Entropy of a five-state model with exclusions on the square lattice

Each site of the infinite square lattice is in one of the states a, b, c, d, e. Nearest neighbours may not form the pairs be, ce, dd, de or ee, in either order. All allowed configurations have weight 1. Bound κ = lim Z^(1/N), where Z sums these weights on a rectangle of N sites with free boundaries. The entropy per site is ln κ.

Bounds are rounded outwards (lower ones down, upper ones up), and the gaps between them come from the printed numbers.

Let λₙ and μₙ be the growth factors of Z per row on an open strip and on a cylinder, with rows of n sites. Building Z column by column instead uses a matrix S that is symmetric, because the weights are mirror symmetric. Rayleigh's principle for S, with half of a strip as trial vector, gives κ^(n−m) ≥ λₙ/λₘ for odd m < n, and tr Sⁿ gives κⁿ ≤ μₙ for even n (Calkin–Wilf).

Each growth factor is the top eigenvalue of a transfer matrix T. Rows equivalent under spatial symmetry or exchanging b with c form one class, as do those joined by a slash, which continue alike. Entry (i, j) sums the weights of all rows of class j that can follow one of class i. Rows that are forbidden, or that nothing can follow, are left out.

Strip of 1, on a, b, d, e: T = [1 2 1 1; 1 2 1 0; 1 2 0 0; 1 0 0 0] has the characteristic factor x³ − 4x² + 2, so λ₁ ≈ 3.8662.
Strip of 2, on aa, ab, ad, ae, bb/bc, bd: T = [1 4 2 2 4 4; 1 4 2 1 4 4; 1 4 1 1 4 2; 1 2 1 1 0 0; 1 4 2 0 4 4; 1 4 1 0 4 2] has the characteristic factor x³ − 15x² + 10x + 36, so λ₂ ≈ 14.110. Closing it changes nothing, so μ₂ = λ₂.
Cylinder of 3, on aaa, aab, aad, aae, abb/abc, abd, bbb/bbc, bbd/bcd: T = [1 6 3 3 12 12 8 12; 1 6 3 2 12 12 8 12; 1 6 2 2 12 8 8 8; 1 4 2 2 4 4 0 0; 1 6 3 1 12 12 8 12; 1 6 2 1 12 8 8 8; 1 6 3 0 12 12 8 12; 1 6 2 0 12 8 8 8] maps (7, 7, 6, 2, 7, 6, 7, 6) to (357, 355, 301, 103, 353, 299, 351, 297), so 297/6 ≤ μ₃ ≤ 103/2. Numerically, μ₃ ≈ 50.140.

Each eigenvalue lies between a Rayleigh quotient and the largest ratio (Tv)ᵢ/vᵢ of a positive vector (Collatz–Wielandt), and what follows uses those enclosures unrounded, or the exact values. The table takes the best m, and gives the least gap so far in ln κ over the entropy, Δ ≈ 1.31 per site. The time at n = 5 includes finding μ₅.
n | m | κ ≥ | κ ≤ | gap/Δ | time
2 | 1 | 3.6497 | 3.7564 | 2.2% | <0.01 s
3 | 1 | 3.6716 | – | 1.7% | <0.01 s
4 | 3 | 3.6930 | 3.6943 | 0.027% | 0.02 s
5 | 3 | 3.6932 | – | 0.023% | 0.08 s
6 | 5 | 3.693389 | 3.693416 | 0.00056% | 0.6 s
7 | 5 | 3.693390 | – | 0.00054% | 0.6 s
8 | 7 | 3.69339230 | 3.69339309 | 1.6×10⁻⁵% | 21 s

Parity matters here: λ₃/λ₂ = 3.69378 exceeds κ and μ₃^(1/3) = 3.6875 is below κ. The trial vector may also weight the states a, b, c, d, e along each side of the strip: (6, 6, 6, 5, 2) lifts √(λ₃/λ₁) from 3.67167 to 3.69328, and (6, 12, 0, 5, 2) lifts √(λ₅/λ₃) from 3.6932358 to 3.6933918.

Altogether 1.30654535 ≤ ln κ ≤ 1.30654558. With activities exp(∓0.002) for state a, μ₈ gives κ ≤ 3.69124833 and κ ≤ 3.69554217. By convexity, with κ ≥ 3.69339230, its share ρ of the sites obeys 0.29032 ≤ ρ ≤ 0.29096.